Four spin-½ fermions on a ring with a sideways force

Four spin-½ fermions (ħ = m = 1) move in the continuum on a ring of circumference 12, with −6 ≤ x ≤ 6, in the potential v(x) = −cos(πx/6). They have the Gaussian repulsion w(r) = 2 exp(−r²) along the chord r = (12/π)|sin(πΔx/12)|. E is the lowest singlet without flux. What does a flux Φ of half a quantum do?

Bounds, including those on one-particle levels, are rounded outwards (lower ones down, upper ones up). Gaps come from the printed numbers.

The lowest one-particle levels are:
Φ | orbital | free wavenumber | energy to first order in v | certified at least
0 | 1 | 0 | 0 + 0 | −0.748
0 | 2, 3 | ±(1/6)π | 0.137 + 0 ± 0 | −0.261, 0.183
0 | 4, 5 | ±(1/3)π | 0.548 + 0 ± 0 | 0.586, 0.859
0 | 6, 7 | ±(1/2)π | 1.234 + 0 ± 0 | 1.331, 1.360
½ | 1, 2 | ±(1/12)π | 0.034 + 0 ± 0.500 | −0.748, −0.261
½ | 3, 4 | ±(1/4)π | 0.308 + 0 ± 0 | 0.185, 0.568
Dropping w gives E ≥ −2 × 0.748 − 2 × 0.261 = −2.018.

A preliminary trial state gives E ≤ 0.03. Bazley's inequality w ≥ P[P(w + c)⁻¹P]⁻¹P − c holds for any projection P and shift c > 0. If P keeps the orbital products with energy under the cutoff 0.03 + 6c, all others stay at or above 0.03, and a finite matrix gives the bound. Projected singly, the pairs in the orbitals (1,1,2,2), even or odd under exchange, would trade means for harmonic means:
pair | number | ⟨w⟩ | 1/⟨1/(w + 0.05)⟩ − 0.05
(1,1) even | 1 | 0.898 | 0.190
(1,2) odd | 3 | 0.524 − 0.344 ≈ 0.180 | 0.034
(1,2) even | 1 | 0.524 + 0.344 ≈ 0.868 | 0.172
(2,2) even | 1 | 0.592 | 0.051
First order is about −2.018 + 0.898 + 3 × 0.180 + 0.868 + 0.592 ≈ 0.880. The cutoff 0.33 keeps 28 singlets and gives −0.688. The best trial state's main configurations in the first eight orbitals have these uncertified weights.
orbitals | energy | in that matrix's lowest state | in the best trial state
(1,1,2,2) | −2 × 0.748 − 2 × 0.261 = −2.018 | 0.5971 | 0.3840
(1,1,2,4) | −2 × 0.748 − 0.261 + 0.586 = −1.171 | 0.2768 | 0.2964
(1,1,3,3) | −2 × 0.748 + 2 × 0.183 = −1.130 | 0.0784 | 0.0856
(1,2,2,3) | −0.748 − 2 × 0.261 + 0.183 = −1.087 | 0.0403 | 0.0812
(1,1,4,4) | −2 × 0.748 + 2 × 0.586 = −0.324 | 0.0003 | 0.0168
(1,2,3,6) | −0.748 − 0.261 + 0.183 + 1.331 = 0.505 | left out | 0.0162
(1,2,3,4) | −0.748 − 0.261 + 0.183 + 0.586 = −0.240 | 0.0015 | 0.0159
all others | – | 0.0056 | 0.1039

Rayleigh–Ritz gives upper bounds, and gaps are relative to w's effect, 2.00.
c | cutoff | states | lower | upper | gap | time
0.05 | 0.33 | 28 | −0.69 | 0.19 | 44% | 0.11 s
0.2 | 1.23 | 72 | −0.24 | 0.04 | 14% | 0.16 s
0.5 | 3.03 | 237 | −0.055 | −0.001 | 2.7% | 0.25 s
1 | 6.03 | 829 | −0.0191 | −0.0141 | 0.25% | 0.71 s
So −0.0191 ≤ E ≤ −0.0141. The trial state has ⟨Σw⟩ ≈ 1.24 and largest natural occupations 1.872, 1.687, 0.287, 0.098.

The same method encloses the other states.
state | bound without w | main orbitals and weight | lower | upper | minus E
lowest triplet at Φ = 0 | −1.574 | (1,1,2,3), 49% | 0.0363 | 0.0430 | [0.0504, 0.0621]
lowest quintet at Φ = 0 | −0.240 | (1,2,3,4), 81% | 0.47165 | 0.47206 | [0.48575, 0.49116]
lowest singlet at Φ = ½ | −2.018 | (1,1,2,2), 35% | −0.0362 | −0.0317 | [−0.0221, −0.0126]
lowest triplet at Φ = ½ | −1.572 | (1,1,2,3), 53% | 0.0588 | 0.0652 | [0.0729, 0.0843]
lowest quintet at Φ = ½ | −0.256 | (1,2,3,4), 77% | 0.41536 | 0.41577 | [0.42946, 0.43487]
The flux lowers the ground state by between 0.0126 and 0.0221. The ground state is a singlet at both fluxes.

Other repulsions give:
w | ground state at Φ = 0 | at Φ = ½ | shift
0.2 exp(−r²) | singlet [−1.73601, −1.73526] | singlet [−1.73624, −1.73554] | [−0.00098, 0.00047]
0.5 exp(−r²) | singlet [−1.3553, −1.3522] | singlet [−1.3557, −1.3529] | [−0.0035, 0.0024]
exp(−r²) | singlet [−0.8104, −0.8057] | singlet [−0.8130, −0.8083] | [−0.0073, 0.0021]
3 exp(−r²) | triplet [0.441, 0.461] | singlet [0.413, 0.429] | [−0.048, −0.012]